A moment hierarchy for spins 3/2 on a cuboctahedron with capped squares

All 18 sites have spin s = 3/2. H = Σ J Sᵢ·Sⱼ over 48 bonds:
J = 2 on the path 1–2–…–6, the path 9–10–…–13, 1–6, 1–13, 1–17, 3–9, 3–16, 5–7, 5–8, 7–12, 8–10, 10–15, 12–14, 14–18, 15–18, 16–18, 17–18
J = 1 on the path 13–14–…–17, 2–4, 2–6, 2–16, 2–17, 4–6, 4–8, 4–9, 6–7, 6–13, 7–8, 7–11, 7–13, 8–9, 8–11, 9–15, 9–16, 11–14, 11–15, 13–17, 14–17
It has 6.9×10¹⁰ states and 48 site symmetries. Enclose its ground-state energy E₀.

Bounds are rounded outwards (lower ones down, upper ones up). Gaps and percentages come from the printed bounds.

Luttinger–Tisza. The matrix J has det(x − J) = x³(x + 4)³(x + 2)³(x − 2)²(x − 8)(x² − 2x − 16)³. Its lowest eigenvalue is −4 (3-fold), so J + μ ⪰ 0 for μ = 4. Then H + ½Σ μSᵢ² is a sum of squares, and E₀ ≥ −½Σ μ s(s+1) = −½(18×4×3.75) ≥ −135.000. With s² instead, unentangled states have ⟨H⟩ ≥ −81.000.

Or split H into solvable pieces and their symmetry images, and add up the minima. S(A) sums the spins on the sites A:
  0.5 S(1,2,6)² ≥ 0.5×(1/2)×(3/2) = 0.375 [24 images]
Pairs in several pieces get their full J: 2×1 = 2 on 1–2 (and pairs equivalent by symmetry). Subtract the squares' s(s+1) terms, 36×3.75 = 135. So E₀ ≥ 24×0.375 − 135 = −126. Luttinger–Tisza's optimum would make 0.5 S(1,2,6)² ≈ 0.00, below its minimum.

From above, couple spins of sizes a and b to c (a ⊗ b → c), step by step. In a coupled state Sᵢ acts as gᵢS(A) (projection theorem), with g = 1 at first. Joining A to B adds the energy K times the product S(A)·S(B), where K = Σ J gᵢgⱼ over the bonds between them:
  Align S(1,4,7,10,14,16) to 9: g = 1/6.
  Align S(2,5,9,11,13,18) to 9: g = 1/6.
  Align S(3,6,8,12,15,17) to 9: g = 1/6.
  S(2,5,9,11,13,18) with S(3,6,8,12,15,17), 9 ⊗ 9 → 9: product (90 − 90 − 90)/2 = −45, K = 8×2×(1/6)×(1/6) + 8×1×(1/6)×(1/6) = 2/3, energy −30; g scales by 1/2 and 1/2.
  S(1,4,7,10,14,16) with S(2,3,5,6,8,9,11,12,13,15,17,18), 9 ⊗ 9 → 0: product (0 − 90 − 90)/2 = −90, K = 16×2×(1/12)×(1/6) + 16×1×(1/12)×(1/6) = 2/3, energy −60.
So E₀ ≤ −30 − 60 = −90, with S = 0.

Matrix-product states of spin 0 keeping 10, 30, 100 and 300 multiplets (50 s) certify E₀ ≤ −91.520, −96.487, −98.638 and −99.080. From below, minimize ⟨H⟩ over moments that obey ⟨O†O⟩ ≥ 0 for O in a growing span of operators, and two commutator conditions that any ground state meets. Quadratics are Sᵢ·Sⱼ, Sᵢ×Sⱼ and the symmetric traceless tensors SᵢᵃSⱼᵇ (also with i = j). Gaps are relative to the best trial energy, −99.080:
  the identity and the 18 spins, which is Luttinger–Tisza with the best μ (9 moments, <0.1 s): E₀ ≥ −135.000, gap 36%
  + quadratics on the 48 bonds (122 moments, 0.1 s): E₀ ≥ −105.167, gap 6.1%
  + quadratics on 120 pairs within distance 2 (324 moments, 0.5 s): E₀ ≥ −102.758, gap 3.7%
  + quadratics on all 153 pairs (339 moments, 0.7 s): E₀ ≥ −102.437, gap 3.4%
  + ⟨[H, Sᵢ·Sⱼ×Sₖ]⟩ = 0 (339 moments, 0.5 s): E₀ ≥ −102.391, gap 3.3%
  + ⟨[O†, [H, O]]⟩ ≥ 0 (339 moments, 2 s): E₀ ≥ −101.951, gap 2.9%
  + Sᵢ(Sⱼ·Sₖ) and Sᵢ·Sⱼ×Sₖ on connected sites (3348 moments, 28 s): E₀ ≥ −100.251, gap 1.2%
So −5.5695 ≤ E₀/18 ≤ −5.5044. Entanglement gains at least −81 + 99.08 = 18.08, and the enclosure's width, 1.171, is 6.5% of that.

The quadratics gain 32.563 in reaching −102.437. That bound falls to −106.408 (12% of the gain lost) without Sᵢ·Sⱼ, falls to −124.304 (67% of the gain lost) without Sᵢ×Sⱼ and falls to −102.448 (under 1% of the gain lost) without the tensors.

Uncertified mean ⟨Sᵢ·Sⱼ⟩ in the last relaxation (trial state in brackets), for 147 of the 153 pairs:
  distance 1: −1.58 (−1.51) on 24 pairs like 1–2, −1.02 (−1.10) on 24 pairs like 2–4
  distance 2: −0.22 (−0.57) on 12 pairs like 1–3, 1.44 (1.68) on 24 pairs like 1–4, −0.84 (−0.93) on 24 pairs like 2–7, 2.05 (2.04) on 12 pairs like 2–9
  distance 3: −1.00 (−0.95) on 24 pairs like 1–8
  distance 4: 1.68 (1.63) on 3 pairs like 1–10
The pieces' gap of 27% arises as the trial state's unrounded correlations give 0.5 S(1,2,6)² ≈ 1.5 against 0.375.

With ⟨H⟩ at most the trial energy, quadratics and commutators certify that in any ground state ⟨Sᵢ·Sⱼ⟩, averaged over the 24 pairs like 2–4, is in [−1.3, −0.43], out of [−3.75, 2.25]. Likewise S(S+1) ≤ 10.4, so the total spin is at most 2.